Ground-state bootstrap of a loop of four Josephson junctions

Superconducting islands 1, 2 and 3 and the ground, 0, are joined by the junctions 1–0, 1–2, 2–3 (flux phase π/2) and 3–0 (area 0.5, two pairs at a time). A junction of the default area, 1, has capacitance C and Josephson energy 6, in units of e²/2C. H = 4nᵀc⁻¹n + V, where c is the capacitance matrix in units of C, nⱼ = −i ∂/∂φⱼ counts Cooper pairs, with no cut-off, and
  V = −6 cos φ₁ − 6 cos(φ₁ − φ₂) + 6 sin(φ₂ − φ₃) − 3 cos 2φ₃.
Bound the ground energy E₀ on both sides.

Bounds, including derived ones, are rounded outwards (lower ones down, upper ones up). Gaps and growth factors come from the printed numbers.

Here c = [2, −1, 0; −1, 2, −1; 0, −1, 1.5], so the charging energy is 3.2n₁² + 4.8n₁n₂ + 3.2n₁n₃ + 4.8n₂² + 6.4n₂n₃ + 4.8n₃². The ground state is invariant under (φ₁, φ₂, φ₃) → (−φ₁, −φ₂, −φ₃ + π). For an angle θ, write i[H, θ] = 2κm with [θ, m] = i, and V′ = i[m, V]. The stationarity of m sin tθ is the recursion 2κt⟨m cos tθ m⟩ = ⟨V′ sin tθ⟩ − ½κt³⟨cos tθ⟩. For instance, at t = 1:
  θ = φ₁: κ = 3.2, m = n₁ + 0.75n₂ + 0.5n₃, V′ = 6 sin φ₁ + 1.5 sin(φ₁ − φ₂) + 1.5 cos(φ₂ − φ₃) + 3 sin 2φ₃
    ⟨m cos θ m⟩ = (60 − 32⟨cos φ₁⟩ + 15⟨cos φ₂⟩ − 60⟨cos 2φ₁⟩ − 15⟨cos(2φ₁ − φ₂)⟩ + 15⟨sin(φ₁ + φ₂ − φ₃)⟩ − 30⟨cos(φ₁ + 2φ₃)⟩ + 30⟨cos(φ₁ − 2φ₃)⟩ + 15⟨sin(φ₁ − φ₂ + φ₃)⟩)/128
  θ = φ₁ − φ₂: κ = 3.2, m = 0.25n₁ − 0.75n₂ − 0.5n₃, V′ = 1.5 sin φ₁ + 6 sin(φ₁ − φ₂) − 1.5 cos(φ₂ − φ₃) − 3 sin 2φ₃
    ⟨m cos θ m⟩ = (60 + 15⟨cos φ₂⟩ − 15⟨sin(φ₁ − φ₃)⟩ − 32⟨cos(φ₁ − φ₂)⟩ − 15⟨cos(2φ₁ − φ₂)⟩ − 60⟨cos(2φ₁ − 2φ₂)⟩ + 30⟨cos(φ₁ − φ₂ + 2φ₃)⟩ − 30⟨cos(φ₁ − φ₂ − 2φ₃)⟩ − 15⟨sin(φ₁ − 2φ₂ + φ₃)⟩)/128

For a real periodic F, H is the local energy ε = (H exp F)/exp F plus a positive form in the operators ∂ⱼ − ∂ⱼF. Take
  F = 0.8 cos φ₁ + 0.8 cos(φ₁ − φ₂) − 0.8 sin(φ₂ − φ₃) + 0.13 cos 2φ₃
  ∂₁F = −0.8 sin φ₁ − 0.8 sin(φ₁ − φ₂)
  ∂₂F = 0.8 sin(φ₁ − φ₂) − 0.8 cos(φ₂ − φ₃)
  ∂₃F = 0.8 cos(φ₂ − φ₃) − 0.26 sin 2φ₃
  ε = −3.23424 − 3.44 cos φ₁ − 0.512 cos φ₂ + 1.024 cos 2φ₁ + 0.512 sin(φ₁ − φ₃) − 3.44 cos(φ₁ − φ₂) + 0.3328 sin(φ₂ + φ₃) + 3.44 sin(φ₂ − φ₃) − 0.504 cos 2φ₃ + 0.512 cos(2φ₁ − φ₂) − 0.512 sin(φ₁ + φ₂ − φ₃) + 0.3328 cos(φ₁ + 2φ₃) − 0.3328 cos(φ₁ − 2φ₃) − 0.512 sin(φ₁ − φ₂ + φ₃) + 1.024 cos(2φ₁ − 2φ₂) − 0.3328 cos(φ₁ − φ₂ + 2φ₃) + 0.3328 cos(φ₁ − φ₂ − 2φ₃) + 0.512 sin(φ₁ − 2φ₂ + φ₃) − 1.024 cos(2φ₂ − 2φ₃) − 0.3328 sin(φ₂ − 3φ₃) + 0.16224 cos 4φ₃
A sum of squares proves ε ≥ −10.8, so E₀ ≥ −10.8.

At level L, an operator O combines products of up to L of V's exponentials, and of up to L − 1 with one nⱼ. Every state has ⟨O†O⟩ ≥ 0, and the ground state is stationary and has ⟨O†[H, O]⟩ ≥ 0 too. The least and greatest ⟨H⟩ that they allow bound E₀, by exactly checked semidefinite duals. The gap is from the lower bound to the best trial energy, relative to the zero-point energy, E₀ − min V ≈ 9.35.

L | operators | lower, from ⟨O†O⟩ alone | lower | upper | gap | seconds
1 | 12 | −11.70 | −11.09 | none | 0.16 | 0.1
2 | 68 | −9.70 | −9.631 | −3.84 | 0.0066 | 13

Trial states give E₀ ≤ −6.00 (a product state) and E₀ ≤ −9.569 (all |nⱼ| ≤ 9). With constraints left out at level 2:

restriction | lower | distance from the best trial energy grows by
no exponential multiplies an nⱼ | −9.85 | ×4.5
no product of two exponentials | −10.28 | ×11
no new operator uses φ₁ | −10.12 | ×8.9

The constraints bound other means too. The last two columns are uncertified.

mean of | certified at level 2, with ⟨H⟩ ≤ the trial energy | an optimum of ⟨O†O⟩ ≥ 0 at level 1 | product state
cos φ₁ | [0.698, 0.739] | 0.77 | 0.79
cos(φ₁ − φ₂) | [0.698, 0.739] | 0.77 | 0.55
sin(φ₂ − φ₃) | [−0.739, −0.698] | −0.77 | −0.35
cos 2φ₃ | [0.084, 0.149] | 0.42 | 0.080

O = sin φ₁ − sin(φ₁ − φ₂) − cos(φ₂ − φ₃) − 0.1 sin 2φ₃ has zero mean, ⟨O[H, O]⟩ ≤ 3.729 and ⟨O²⟩ ≥ 0.967, so E₁ − E₀ ≤ 3.857 (diagonalization gives 2.761). Second-order perturbation theory gives −17.11, which is provably too low. The harmonic approximation min V + ½Σω, with min V ≈ −18.920 and ω ≈ 6.58, 6.58, 11.00, gives −6.84, which is provably too high.